Bazley's bounds for two particles in a two-dimensional trap, with dipolar repulsion

Two particles in ℝ² have H = ½(p₁² + p₂² + r₁² + r₂²) + V in oscillator units, with V = 10/r³ at distance r. E is the lowest level with relative angular momentum 2 (as for bosons) and an unexcited centre of mass.

Bounds are rounded outwards (lower ones down, upper ones up). Gaps and other percentages come from the printed numbers.

Write the state as f(r) times the free r² exp(−r²/4). On f, H = 4 + K + V, and means ⟨…⟩ have the weight r⁵ exp(−r²/2). Here Krᵏ = k rᵏ − k(k + 4) rᵏ⁻², so Kr² = −12 + 2r² and Kr⁴ = −32r² + 4r⁴. ⟨Krᵏ⟩ = 0 and ⟨r⟩ = μ = (15/8)√(π/2) ≈ 2.349964 give ⟨r⁻³⟩ = (1/15)μ, ⟨r⁻¹⟩ = (1/5)μ, ⟨r²⟩ = 6, ⟨r³⟩ = 7μ, ⟨r⁴⟩ = 48, ⟨r⁵⟩ = 63μ, ⟨r⁶⟩ = 480, ⟨r⁷⟩ = 693μ, ⟨r⁸⟩ = 5760, ⟨r⁹⟩ = 9009μ and ⟨r¹¹⟩ = 135135μ.

K has eigenfunctions f₀ = 1, f₁ = 1 − (1/6)r² and f₂ = 1 − (1/3)r² + (1/48)r⁴, at 0, 2 and 4, and ⟨f₁²⟩ = ⟨1 − (1/3)r² + (1/36)r⁴⟩ = 1 − 2 + 4/3 = 1/3 and ⟨f₂²⟩ = ⟨1 − (2/3)r² + (11/72)r⁴ − (1/72)r⁶ + (1/2304)r⁸⟩ = 1 − 4 + 22/3 − 20/3 + 5/2 = 1/6. If P projects on the first n, Schwarz's inequality gives Bazley's V ≥ P(PV⁻¹P)⁻¹P. K plus this smaller operator is an n × n matrix with all other levels untouched, so its levels are lower bounds. V⁻¹ = r³/10 needs
⟨f₀|r³|f₀⟩ = ⟨r³⟩ = 7μ
⟨f₀|r³|f₁⟩ = ⟨r³ − (1/6)r⁵⟩ = 7μ − (21/2)μ = −(7/2)μ
⟨f₁|r³|f₁⟩ = ⟨r³ − (1/3)r⁵ + (1/36)r⁷⟩ = 7μ − 21μ + (77/4)μ = (21/4)μ
⟨f₀|r³|f₂⟩ = ⟨r³ − (1/3)r⁵ + (1/48)r⁷⟩ = 7μ − 21μ + (231/16)μ = (7/16)μ
⟨f₁|r³|f₂⟩ = ⟨r³ − (1/2)r⁵ + (11/144)r⁷ − (1/288)r⁹⟩ = 7μ − (63/2)μ + (847/16)μ − (1001/32)μ = −(91/32)μ
⟨f₂|r³|f₂⟩ = ⟨r³ − (2/3)r⁵ + (11/72)r⁷ − (1/72)r⁹ + (1/2304)r¹¹⟩ = 7μ − 42μ + (847/8)μ − (1001/8)μ + (15015/256)μ = (1127/256)μ.
Normalized, V⁻¹ ≈ [[1.645, −1.425, 0.2518], [−1.425, 3.701, −2.835], [0.2518, −2.835, 6.207]], which is inverted before rounding.
n = 1 gives the level 10/(7μ) ≈ 0.608 < 2, so E − 4 ≥ 0.607.
For n = 2, inverting and adding K gives [[0.91187, 0.35098], [0.35098, 2.40527]], with lowest eigenvalue 1.65857 − √(0.7467² + 0.35098²) ≈ 0.833 < 4, so E − 4 ≥ 0.833.
For n = 3, inverting and adding K gives [[1.0846, 0.5903, 0.2256], [0.5903, 2.7369, 0.3126], [0.2256, 0.3126, 4.2947]], with lowest eigenvalue 0.891 < 6, so E − 4 ≥ 0.891.

From above, ⟨1/r³ − (1/6)/r⟩ = (1/15)μ − (1/30)μ = (1/30)μ and ⟨1/r³ − (1/3)/r + (1/36)r⟩ = (1/15)μ − (1/15)μ + (1/36)μ = (1/36)μ give the Ritz matrix [[1.567, 1.357], [1.357, 3.958]], with lowest eigenvalue 2.7625 − √(1.1955² + 1.357²) ≈ 0.954. Here are the bounds on E − 4, with gaps relative to V's shift of this level, about 0.920.
n | lower | upper | gap
1 | 0.607 | 1.567 | 104%
2 | 0.833 | 0.954 | 13%
4 | 0.908 | 0.923 | 1.6%
8 | 0.91918 | 0.91992 | 0.080%
16 | 0.919840 | 0.919861 | 0.0023%
32 | 0.9198459 | 0.9198532 | 0.00079%
The last step divides the gap by 0.0023/0.00079 ≈ 2.9, and 51% of the rest is the lower bound's, measured from the middle of the final enclosure. Inner projections and Rayleigh–Ritz on 16 powers of r, odd ones included (0.097 s), give 0.919849618 ≤ E − 4 ≤ 0.919849667. Altogether 4.919849618 ≤ E ≤ 4.919849667.